Is there a gap in a four-state chain with the moves 10 ↔ 30, 12 ↔ 33 and 13 ↔ 22?

Each site of an infinite chain has the states |0⟩, |1⟩, |2⟩, |3⟩, and H = Σhᵢ, where hᵢ acts on 2 consecutive sites as P₁ + P₂ + P₃ + (1/2)P₄, with orthogonal projectors on
P₁: 2|10⟩ − 3|30⟩
P₂: |12⟩ − |33⟩
P₃: 3|13⟩ − |22⟩
P₄: the span of |02⟩, |03⟩
Bound Δ, the infimum of the positive spectrum over all finite defects and domain walls between zero-energy states.

All bounds are rounded outwards (lower ones down, upper ones up). The percentage width comes from the printed bounds, as does the percentage after “at least”, which is rounded down.

The moves conserve the count N(1) + N(2) + N(3). Up to period 3, the repeating patterns on which no term acts are 0, 1 and 23.

Upper bounds. H maps a finite defect in such patterns only to other shapes and positions of it, and any positive level among these is at least Δ (z is the Bloch phase per step, tried at ±1). A search of hundreds of defects for low levels gave these examples:
- …000 21 000… and …000 23 000… form a closed class, which stays in place. On it 26H = [[21,−12], [−12,31]]. Here the lowest level is 1/2.
- …000 1 000… and …000 3 000… form a closed class, which stays in place. On it 26H = [[8,−12], [−12,31]]. Here the lowest level is (39 − √1105)/52 ≤ 0.1108.
- …111 2 2323… and …111 3 3232… form a closed class, which travels in steps of 2. On it 10H = [[6,−5−3z⁻¹], [−5−3z,14]]. At z = 1 the lowest level is (5 − 2√5)/5 ≤ 0.1056.
- …111 000… reaches more than 1000 shapes. Keeping 3, 10, 40, 200, 1000 of them, always adding the narrowest neighbour (widths up to 2, 9, 39, 199, 999), and minimizing ⟨H²⟩/⟨H⟩, which ignores zero modes, gives Δ ≤ 0.180, 0.1078, 0.103877, 0.103855, 0.103855.

On 3 sites, h₁+h₂ splits the strings on which it acts into connected classes. Those with the lowest nonzero levels are:
002 (and 8 more with this spectrum): 1/2
010 030: [[8,−12], [−12,31]]/26, characteristic polynomial 26x² − 39x + 4, eigenvalues (39 − √1105)/52, (39 + √1105)/52
012 033: [[1,−1], [−1,2]]/2, characteristic polynomial 4x² − 6x + 1, eigenvalues (3 − √5)/4, (3 + √5)/4
013 022: [[9,−3], [−3,6]]/10, characteristic polynomial 20x² − 30x + 9, eigenvalues (15 − 3√5)/20, (15 + 3√5)/20
102 302 (and 1 more with this spectrum): [[21,−12], [−12,31]]/26, eigenvalues 1/2, 3/2
110 130 220: [[40,−60,0], [−60,207,−39], [0,−39,13]]/130, characteristic polynomial x(130x² − 260x + 49), eigenvalues 0, 0.211, 1.79
112 133 223: [[5,−5,0], [−5,14,−3], [0,−3,1]]/10, characteristic polynomial x(20x² − 40x + 11), eigenvalues 0, (10 − 3√5)/10, (10 + 3√5)/10
113 122 332: [[9,−3,0], [−3,6,−5], [0,−5,5]]/10, characteristic polynomial x(20x² − 40x + 19), eigenvalues 0, (10 − √5)/10, (10 + √5)/10
120 310 330: [[13,0,−13], [0,8,−12], [−13,−12,31]]/26, characteristic polynomial x(26x² − 52x + 17), eigenvalues 0, (26 − 3√26)/26, (26 + 3√26)/26
123 312 333: [[1,0,−1], [0,1,−1], [−1,−1,2]]/2, eigenvalues 0, 1/2, 3/2

A short certificate, checked exactly, is M = 0.19{h₁,h₂} + 0.81{h₂,h₃} + {h₁,h₃} + ΣᵢΣ_P aᵢ(P) g(P) Pᵢ ≥ 0, where h = Σg(P) P:
projector | g | a₁, a₂, a₃ | g − Σa
P₁ | 1 | 0.01, 0.2, 0.71 | 0.08
P₂ | 1 | 0.07, 0.35, 0.5 | 0.08
P₃ | 1 | 0.12, 0.62, 0.18 | 0.08
P₄ | 1/2 | 0.07, 0.33, 0.02 | 0.08
The anticommutators have total weight 1 at each distance up to 2, as in H², and farther terms commute and have products ≥ 0. So the translates of M add up to at most H² − 0.08H, and Δ ≥ 0.08.

Lower bounds. Let εₘ be the least nonzero level of m consecutive terms with open ends. Terms more than 1 apart commute, so their products are ≥ 0, and ‖h‖ ≤ 1. Squaring the block and adding its translates, as Knabe did, then gives Δ ≥ (mεₘ − 1)/(m − 1), which no length below makes positive. More flexibly, a semidefinite program makes Σᵢⱼhᵢhⱼ/(m − |i − j|) − γΣhᵢ/m + Y⊗1 − 1⊗Y ≥ 0 on the block, where Y acts on the excited states of m − 1 terms, within each class of strings that they connect. Over all translates Y cancels and only distant products are missing, so H² ≥ γH and Δ ≥ γ.
m | largest matrix | εₘ ≥ | in the class of | unknowns in Y | γ | seconds
2 | 3 | 0.1107 | 010 | 5 | none | 0.03
3 | 5 | 0.1107 | 0010 | 49 | 0.103854 | 0.3
4 | 8 | 0.1071 | 01110 | – | not run | 0.1
5 | 13 | 0.1071 | 001110 | – | not run | 0.4

What mattered at m = 3. Each version of that inequality is limited by a worst block state (uncertified), whose products at distance 0, 1, … add up to about the best γ, in units of its energy. With Y = 0 it has 9, 48, 43% of its energy on successive terms, whereas Y forces equal shares.
version | % of its energy in the leading parts of h | products by distance | γ
Y = 0 | P₃: 48, P₁: 43, P₄: 9 | 0.953, −1.214, ≈0 | none
no products beyond distance 1 | P₂: 100 | 1.000, −1.000 | none
full | P₃: 50, P₂: 40, P₁: 10 | 1.000, −0.896, ≈0 | 0.103854

So 0.103854 ≤ Δ ≤ 0.103855, a width of under 0.001% of the upper bound. The level ε₅ exceeds Δ by at least 3.1%.